Contact forces on a line: energy bounds for AABB and AAABB with masses 1 : 2

Particles on a continuous line, at zero total momentum, have H = Σpᵢ²/2mᵢ − Σgᵢⱼ δ(xᵢ − xⱼ), with ħ = 1, masses m_A = 1 and m_B = 2, and couplings g_AA = 1, g_AB = 3 and g_BB = 0. Like particles are bosons. Bound the bottom E of the spectrum of AABB and AAABB, and test its stability.

Bounds given as decimals are rounded outwards (lower ones down, upper ones up), and decimal values of ε down. Percentages come from the printed numbers.

Pairs. If the kinetic energy is shared out as Σaᵢⱼpᵢⱼ², with pᵢⱼ conjugate to xᵢ − xⱼ, each attractive pair contributes at least −g²/4a. With μ the reduced mass, the naive a = 1/[2μ(N − 1)], for N particles, drops the pairs' overall motion, and Hall and Post's a = (mᵢ + mⱼ)/(2μΣm) does not. Their optimized version also mixes spectators' momenta into each pᵢⱼ (particles are numbered alphabetically). Percentages are gaps to the best upper bound, relative to its size.
For AABB, the attractive pairs AA and AB get a = (1/3, 1/4) and E ≥ −3/4 + 4 × (−9) = −147/4 (119%), or a = (1/3, 3/8) and E ≥ −3/4 + 4 × (−6) = −99/4 (48%). With p₁₂ = (p₁ − p₂)/2 and p₁₃ = (p₁ − p₃)/2 − (2/15)p₂, the shares can be a = (0.1989, 0.4992), rounded down, and E ≥ −19.29 (15%).
For AAABB, the attractive pairs AA and AB get a = (1/4, 3/16) and E ≥ 3 × (−1) + 6 × (−12) = −75 (149%), or a = (2/7, 9/28) and E ≥ 3 × (−7/8) + 6 × (−7) = −357/8 (48%). With p₁₂ = (p₁ − p₂)/2 and p₁₄ = (p₁ − p₄)/2 − (1/6)(p₂ + p₃) − (2/33)p₅, the shares can be a = (0.15591, 0.43094), rounded down, and E ≥ −36.14 (20%).

Orderings. Cut space into the orderings of the particles, and split each contact's g into shares y and y′ for the two orderings that meet there. In one ordering, give the particles numbers u that step up by y from left to right. Completing the squares |∂ᵢΨ + 2mᵢuᵢΨ|², with Σmu shifted to 0, absorbs those shares and leaves the energy ε = −2[Σmu² − (Σmu)²/Σm], so E ≥ min ε. One choice is y = g/2. Another is Barta's, 2mᵢuᵢ = −∂ᵢ ln ψ for ψ = exp(−Σκᵢⱼ|xᵢ − xⱼ|) with κ = μg, and then ε is ψ's local energy. Mirror images are counted together.
For AABB, κ = 1/2 (AA), 2 (AB) and 0 (BB).
ordering | ε for y = g/2 | 2mu from ψ | its ε
AABB | −101/12 | −9/2, −7/2, 4, 4 | −97/4
ABAB | −33 | −9/2, 0, 1/2, 4 | −57/4
ABBA | −9 | −9/2, 0, 0, 9/2 | −81/4
BAAB | −99/4 | −4, −1/2, 1/2, 4 | −33/4
Halving is limited by ABAB, where u = (0, 3/2, 3, 9/2) and E ≥ −2[54 − 15²/6] = −33 (97%). Barta's choice is limited by AABB, and gives E ≥ −97/4 (45%).
For AAABB, κ = 1/2 (AA), 2 (AB) and 0 (BB).
ordering | ε for y = g/2 | 2mu from ψ | its ε
AAABB | −103/7 | −5, −4, −3, 6, 6 | −43
AABAB | −339/7 | −5, −4, 2, 1, 6 | −31
AABBA | −111/7 | −5, −4, 2, 2, 5 | −35
ABAAB | −300/7 | −5, −2, 0, 1, 6 | −23
ABABA | −54 | −5, −2, 0, 2, 5 | −27
BAAAB | −33 | −6, −1, 0, 1, 6 | −19
Halving is limited by ABABA, where u = (0, 3/2, 3, 9/2, 6) and E ≥ −2[90 − 21²/7] = −54 (79%). Barta's choice is limited by AAABB, and gives E ≥ −43 (43%).

Best shares. Maximizing min ε, with y + y′ ≥ g at each contact, is a convex problem, whose solution is rounded here. The last column compares its multipliers with the orderings' probabilities in the best one-term trial state, each rounded so that they add up to 1. For AABB:
ordering | y | ε | probability
AABB | 0.5, 2.26, 0 | −17.06 | 0.305 / 0.260
ABAB | 1.8, 0.74, 0.94 | −17.11 | 0.347 / 0.369
ABBA | 2.06, 0, 2.06 | −16.98 | 0.217 / 0.198
BAAB | 1.2, 0.5, 1.2 | −17.07 | 0.131 / 0.173
So E ≥ −17.11, and with six decimals in y, E ≥ −17.06 (1.9%, 0.06 s).
For AAABB:
ordering | y | ε | probability
AAABB | 0.5, 0.5, 2.43, 0 | −30.44 | 0.155 / 0.131
AABAB | 0.5, 1.97, 0.57, 1 | −30.33 | 0.193 / 0.188
AABBA | 0.5, 2.23, 0, 2 | −30.35 | 0.268 / 0.253
ABAAB | 1.58, 1.03, 0.5, 1.24 | −30.35 | 0.187 / 0.209
ABABA | 1.76, 0.77, 0.77, 1.76 | −30.35 | 0.136 / 0.141
BAAAB | 1.42, 0.5, 0.5, 1.42 | −30.50 | 0.061 / 0.078
So E ≥ −30.50, and with six decimals in y, E ≥ −30.37 (0.90%, 0.03 s).

Upper bounds. The state exp(−Σ c × gap between neighbours) is continuous if each rate c depends only on the two groups that the gap separates, and an ordering then has weight Π1/c, as does its mirror image.
For AABB, ψ has c = 9/2 (A|ABB), 4 (B|AAB), 8 (AA|BB) and 9/2 (AB|AB), and the weighted mean of its ε gives E ≤ −16.16. Rates (4.3, 4.6, 7.4, 5.2) give −16.61, and a sum of six such terms gives −16.75 (2.1 s).
For AAABB, ψ has c = 5 (A|AABB), 6 (B|AAAB), 9 (AA|ABB), 7 (AB|AAB) and 12 (BB|AAA), and the weighted mean of its ε gives E ≤ −29.51. Rates (4.9, 6.6, 8.6, 7.7, 11) give −29.95, and a sum of six such terms gives −30.10 (4.6 s).

Result. The same method bounds the fragments, whose energies are the break-up thresholds. For AABB, −17.06 ≤ E ≤ −16.75. The thresholds obey E(AAB) ≥ −7.40, E(ABB) ≥ −6.88, E(AB) + E(AB) ≥ −6.00 and E(BB) + E(AA) ≥ −0.25, so AABB is stable by at least 9.3. For AAABB, −30.37 ≤ E ≤ −30.10. The thresholds obey E(AABB) ≥ −17.06, E(AAAB) ≥ −13.43, E(AAB) + E(AB) ≥ −10.40 and E(ABB) + E(AA) ≥ −7.13, and the rest are no lower than the last, so AAABB is stable by at least 13.